Bounds on the magnetization of the Kondo lattice model on the dimerized zigzag ladder at n = 5/4

Spin-½ electrons move on an infinite one-dimensional lattice with sites A and B in each cell. Each site i also has a localized spin ½, labelled i′. Each cell's bonds, with the far end's cell offset in brackets, are of three types:
  α (strong): A–B, with t = 1
  β (weak): B–A(1), with t = 0.8
  γ (second neighbours): A–A(1), B–B(1), with t = −0.5
Each site has four bonds.

  H = −Σ_bonds t T_ij + Σ_sites J_K S_i·S_i′,

with T_ij = Σ_σ (c†_iσ c_jσ + h.c.), n_i = n_i↑ + n_i↓ and S_i the spin at i. Here J_K = 1. There are n = 5/4 electrons per site, or 5/2 per cell. Let m be twice the total Sᶻ per site, and e(m) the lowest energy per site at that m. How large can m be in a ground state, with and without a field term −b m?

Bounds are rounded outwards (lower ones down, upper ones up), and the lines' intercepts down; a tiny safety margin can shift even round values. Percentages come from the printed numbers, and the percentage of saturation is rounded up.

Lower bounds come from Anderson's argument. In a symmetry-averaged state equivalent terms have equal means, so one cell of H − μ Σ n_i − 2bSᶻ has the same mean as any cluster operator h with the same total coefficient for each type of term. That mean is at least the lowest level of h over all particle numbers. All sites are equivalent. The coefficients are optimized on the sites A0 B0 A1, and then on A0 B0 A1 B1, there with T_ij and S_i·S_j allowed on further pairs, in 0.7 s a point. Sites are named by position, so B1 is site B of cell 1. Upper bounds are from matrix-product states of bond dimension up to 56. The gap between the two is given relative to the energy 0.802 that the lowest trial state gains over uncorrelated sites, filled at random so as to minimize just the on-site terms. These have energy −0.563.

At m = 1/4, with sites numbered from 1 as listed, the coefficients on three sites, at μ = −0.585 and b = 0.017, round to
  h = −T_12 − 0.8 T_23 + T_13 + 0.96 S_1·S_1′ + 0.52 S_2·S_2′ + 0.52 S_3·S_3′ + 0.306 n_1 + 0.432 n_2 + 0.432 n_3 − 0.08 Sᶻ_1 + 0.006 Sᶻ_2 + 0.006 Sᶻ_3 − 0.044 Sᶻ_1′ − 0.012 Sᶻ_2′ − 0.012 Sᶻ_3′.
With 0, 1, 2, … electrons the lowest levels are about −0.03, −1.25, −1.93, −2.254, −2.254, −0.27, 2.31. The proved minimum gives e ≥ [−2.2543 − 0.585 × 2.5 + 0.017 × 0.5]/2 ≥ −1.855.

At m = 3/2, the coefficients on three sites, at μ = 0.7 and b = 2.38, round to
  h = −T_12 − 0.8 T_23 + T_13 + 2 S_1·S_1′ − 0.4 n_1 − 0.5 n_2 − 0.5 n_3 − 4.32 Sᶻ_1 − 2.6 Sᶻ_2 − 2.6 Sᶻ_3 − 9.52 Sᶻ_1′.
The levels are about −4.76, −7.80, −10.400, −10.420, −10.420, −10.414, −7.56. The proved minimum gives e ≥ [−10.4201 + 0.7 × 2.5 + 2.38 × 3]/2 ≥ −0.766. A separate certificate, not shown, has less rounded coefficients, and its own minimum over all particle numbers gives −0.764.

The table's other lower bounds, including all those on 4 sites, come from separate certificates that are not shown. Unless stated otherwise, what follows uses the better lower bound in each row. Full polarization is m = 7/4. Each certificate holds at every m, as a line of slope b below e(m).
m | lower bound, 3 sites | lower bound, 4 sites | upper bound | gap | the better bound's line
0 | −1.856 | −1.562 | −1.365 | 25% | −1.562
1/4 | −1.855 | −1.548 | −1.363 | 23% | −1.564 + 0.062m
3/4 | −1.840 | −1.516 | −1.338 | 22% | −1.565 + 0.065m
1 | −1.792 | −1.491 | −1.311 | 22% | −1.82 + 0.329m
5/4 | −1.359 | −1.286 | −1.095 | 24% | −2.916 + 1.304m
3/2 | −0.764 | −0.761 | −0.686 | 9.4% | −4.193 + 2.288m
7/4 | −0.169 | −0.169 | −0.150 | 2.4% | –
At full polarization any large enough b will do, so no line is listed.

Without a field, no line may lie above a trial energy at the ground state's m. Here the state with m = 0 reaches −1.365, so m ≤ (−1.365 + 2.916)/1.304 ≤ 1.19. That is 68% of saturation at most. By convexity and spin reversal e(0) is the minimum, so full polarization costs at least −0.169 + 1.365 = 1.196 and at most −0.150 + 1.562 = 1.412 per site. To beat the state with m = 3/2, saturation needs b ≥ (−0.169 + 0.686)/0.25 ≥ 2.068.

In a field, m minimizes e − bm. A line a + sm and a trial value Φ of e − bm then require a + (s − b)m ≤ Φ.
  At b = 0.5 the state with m = 1 reaches −1.811, so m ≥ (−1.811 + 1.565)/(0.065 − 0.5) ≥ 0.56 and m ≤ (−1.811 + 4.193)/(2.288 − 0.5) ≤ 1.34.
  At b = 0.9 the state with m = 5/4 reaches −2.220, so m ≥ (−2.220 + 1.565)/(0.065 − 0.9) ≥ 0.78 and m ≤ (−2.220 + 4.193)/(2.288 − 0.9) ≤ 1.43.
  At b = 1.4 the state with m = 5/4 reaches −2.845, so m ≥ (−2.845 + 1.565)/(0.065 − 1.4) ≥ 0.95 and m ≤ (−2.845 + 4.193)/(2.288 − 1.4) ≤ 1.52.
  At b = 1.8 the state with m = 3/2 reaches −3.386, so m ≥ (−3.386 + 1.820)/(0.329 − 1.8) ≥ 1.06 and m ≤ (−3.386 + 4.193)/(2.288 − 1.8) ≤ 1.66.

Convexity also brackets the field that holds a given m between chords (lower limits under 0.01 are left out):
  m = 1/4: b ≤ (−1.311 + 1.548)/0.75 ≤ 0.32
  m = 3/4: b ≤ (−1.311 + 1.516)/0.25 ≤ 0.82
  m = 1: b ≤ (−1.095 + 1.491)/0.25 ≤ 1.59
  m = 5/4: b ≥ (−1.286 + 1.338)/0.5 ≥ 0.10 and b ≤ (−0.150 + 1.286)/0.5 ≤ 2.28
  m = 3/2: b ≥ (−0.761 + 1.095)/0.25 ≥ 1.33 and b ≤ (−0.150 + 0.761)/0.25 ≤ 2.45